A moment hierarchy for spins 3/2 on a triangulated polyhedron with 16 vertices

All 16 sites have spin s = 3/2. H = Σ J Sᵢ·Sⱼ over 42 bonds:
J = 1 on the path 1–2–…–16, 1–3, 1–7, 1–8, 2–6, 2–7, 3–5, 3–6, 3–8, 4–8, 4–12, 4–13, 5–11, 5–12, 6–10, 6–11, 7–9, 7–10, 8–13, 9–13, 9–15, 10–15, 11–15, 11–16, 12–14, 12–16, 13–15, 14–16
It has 4.3×10⁹ states and 8 site symmetries. Enclose its ground-state energy E₀.

Bounds are rounded outwards (lower ones down, upper ones up). Gaps and percentages come from the printed bounds.

Luttinger–Tisza. As a matrix, J + diag(μ) ⪰ 0 for μ = 1.85 on {1,2,14,16}, 2.56 on {3,7,12,15}, 2.53 on {4,5,9,10} and 2.82 on {6,8,11,13}. Then H + ½Σ μSᵢ² is a sum of squares, and E₀ ≥ −½Σ μ s(s+1) = −½(4×1.85×3.75 + 4×2.56×3.75 + 4×2.53×3.75 + 4×2.82×3.75) ≥ −73.200. With s² instead, unentangled states have ⟨H⟩ ≥ −43.920.

Or split H into solvable pieces and their symmetry images, and add up the minima. S(A) sums the spins on the sites A:
  0.25 S(1,2,3)² ≥ 0.25×(1/2)×(3/2) = 0.1875; likewise S(1,2,7)², S(12,14,16)² and S(14,15,16)²
  0.25 S(1,3,8)² ≥ 0.25×(1/2)×(3/2) = 0.1875 [8 images]
  0.25 S(3,4,5)² ≥ 0.25×(1/2)×(3/2) = 0.1875; likewise S(4,5,12)², S(7,9,10)² and S(9,10,15)²
  0.25 S(3,4,8)² ≥ 0.25×(1/2)×(3/2) = 0.1875 [8 images]
  0.25 S(4,8,13)² ≥ 0.25×(1/2)×(3/2) = 0.1875; likewise S(5,6,11)², S(6,10,11)² and S(8,9,13)²
Pairs in several pieces get their full J: 2×0.5 = 1 on 1–2, 1–3, 1–8, 3–4, 3–6, 4–5, 4–8, 6–11 (and pairs equivalent by symmetry). Subtract the squares' s(s+1) terms, 21×3.75 = 78.75. So E₀ ≥ 4×0.1875 + 8×0.1875 + 4×0.1875 + 8×0.1875 + 4×0.1875 − 78.75 = −73.5. Luttinger–Tisza's optimum would make 0.25 S(1,2,3)² ≈ 0.07, below its minimum.

From above, couple spins of sizes a and b to c (a ⊗ b → c), step by step. In a coupled state Sᵢ acts as gᵢS(A) (projection theorem), with g = 1 at first. Joining A to B adds the energy K times the product S(A)·S(B), where K = Σ J gᵢgⱼ over the bonds between them:
  Align S(1,6) to 3: g = 1/2.
  Align S(3,7) to 3: g = 1/2.
  Align S(4,9,11) to 9/2: g = 1/3.
  Align S(5,8,10) to 9/2: g = 1/3.
  Align S(12,15) to 3: g = 1/2.
  Align S(13,16) to 3: g = 1/2.
  S(12,15) with S(13,16), 3 ⊗ 3 → 3: product (12 − 12 − 12)/2 = −6, K = 4×1×(1/2)×(1/2) = 1, energy −6; g scales by 1/2 and 1/2.
  S(12,13,15,16) with S₁₄, 3 ⊗ 3/2 → 3/2: product (3.75 − 12 − 3.75)/2 = −6, K = 4×1×(1/4) = 1, energy −6; g scales by (12 − 6)/3.75 = 8/5 and −3/5.
  S(1,6) with S(3,7), 3 ⊗ 3 → 3: product (12 − 12 − 12)/2 = −6, K = 4×1×(1/2)×(1/2) = 1, energy −6; g scales by 1/2 and 1/2.
  S(4,9,11) with S(12…16), 9/2 ⊗ 3/2 → 3: product (12 − 24.75 − 3.75)/2 = −8.25, K = 7×1×(1/3)×(2/5) = 14/15, energy −7.7; g scales by (24.75 − 8.25)/12 = 11/8 and −3/8.
  S(4,9,11…16) with S(5,8,10), 3 ⊗ 9/2 → 3/2: product (3.75 − 12 − 24.75)/2 = −16.5, K = 6×1×(1/3)×(11/24) + 3×1×(−3/20)×(1/3) = 23/30, energy −12.65; g scales by (12 − 16.5)/3.75 = −6/5 and 11/5.
  S₂ with S(4,5,8…16), 3/2 ⊗ 3/2 → 3: product (12 − 3.75 − 3.75)/2 = 2.25, K = 0, energy 0; g scales by 1/2 and 1/2.
  S(1,3,6,7) with S(2,4,5,8…16), 3 ⊗ 3 → 0: product (0 − 12 − 12)/2 = −12, K = 4×1×(1/4)×(1/2) + 7×1×(1/4)×(11/30) + 3×1×(−11/40)×(1/4) = 449/480, energy −11.225.
So E₀ ≤ −3×6 − 7.7 − 12.65 − 11.225 = −49.575, with S = 0.

Matrix-product states of spin 0 keeping 10, 30, 100 and 300 multiplets (17 s) certify E₀ ≤ −52.704, −53.612, −53.803 and −53.819. From below, minimize ⟨H⟩ over moments that obey ⟨O†O⟩ ≥ 0 for O in a growing span of operators, and two commutator conditions that any ground state meets. Quadratics are Sᵢ·Sⱼ, Sᵢ×Sⱼ and the symmetric traceless tensors SᵢᵃSⱼᵇ (also with i = j). Gaps are relative to the best trial energy, −53.819:
  the identity and the 16 spins, which is Luttinger–Tisza with the best μ (26 moments, <0.1 s): E₀ ≥ −73.010, gap 36%
  + quadratics on the 42 bonds (438 moments, 0.3 s): E₀ ≥ −56.797, gap 5.5%
  + quadratics on 98 pairs within distance 2 (1046 moments, 2 s): E₀ ≥ −55.467, gap 3.1%
  + quadratics on all 120 pairs (1084 moments, 3 s): E₀ ≥ −55.415, gap 3.0%
  + ⟨[H, Sᵢ·Sⱼ×Sₖ]⟩ = 0 (1084 moments, 3 s): E₀ ≥ −55.369, gap 2.9%
  + ⟨[O†, [H, O]]⟩ ≥ 0 (1084 moments, 9 s): E₀ ≥ −55.167, gap 2.5%
So −3.4480 ≤ E₀/16 ≤ −3.3636. Entanglement gains at least −43.92 + 53.819 = 9.899, and the enclosure's width, 1.348, is 14% of that.

The quadratics gain 17.595 in reaching −55.415. That bound falls to −57.814 (14% of the gain lost) without Sᵢ·Sⱼ, falls to −67.480 (69% of the gain lost) without Sᵢ×Sⱼ and barely changes without the tensors.

Uncertified mean ⟨Sᵢ·Sⱼ⟩ in the last relaxation (trial state in brackets), for 54 of the 120 pairs:
  distance 1: −1.64 (−1.74) on 2 pairs like 1–2, −1.39 (−1.36) on 8 pairs like 1–3, −1.28 (−1.08) on 4 pairs like 1–8, −0.69 (−0.30) on 8 pairs like 3–4, −1.43 (−1.62) on 8 pairs like 3–6, −2.19 (−2.59) on 2 pairs like 4–5, −1.78 (−1.83) on 8 pairs like 4–8
  distance 2: 1.80 (1.71) on 8 pairs like 1–4
  distance 3: 0.59 (0.55) on 4 pairs like 1–11
  distance 4: −0.87 (−1.31) on 2 pairs like 1–16
The pieces' gap of 37% arises as the trial state's unrounded correlations give 0.25 S(1,2,3)² ≈ 0.58 against 0.1875, 0.25 S(1,3,8)² ≈ 0.78 against 0.1875, 0.25 S(3,4,5)² ≈ 1.2 against 0.1875, 0.25 S(3,4,8)² ≈ 0.94 against 0.1875 and 0.25 S(4,8,13)² ≈ 1.00 against 0.1875.

With ⟨H⟩ at most the trial energy, quadratics and commutators certify that in any ground state ⟨Sᵢ·Sⱼ⟩, averaged over the 8 pairs like 3–4, is in [−1.71, 0.02], which leaves its sign open. Likewise S(S+1) ≤ 12.1, so the total spin is at most 3.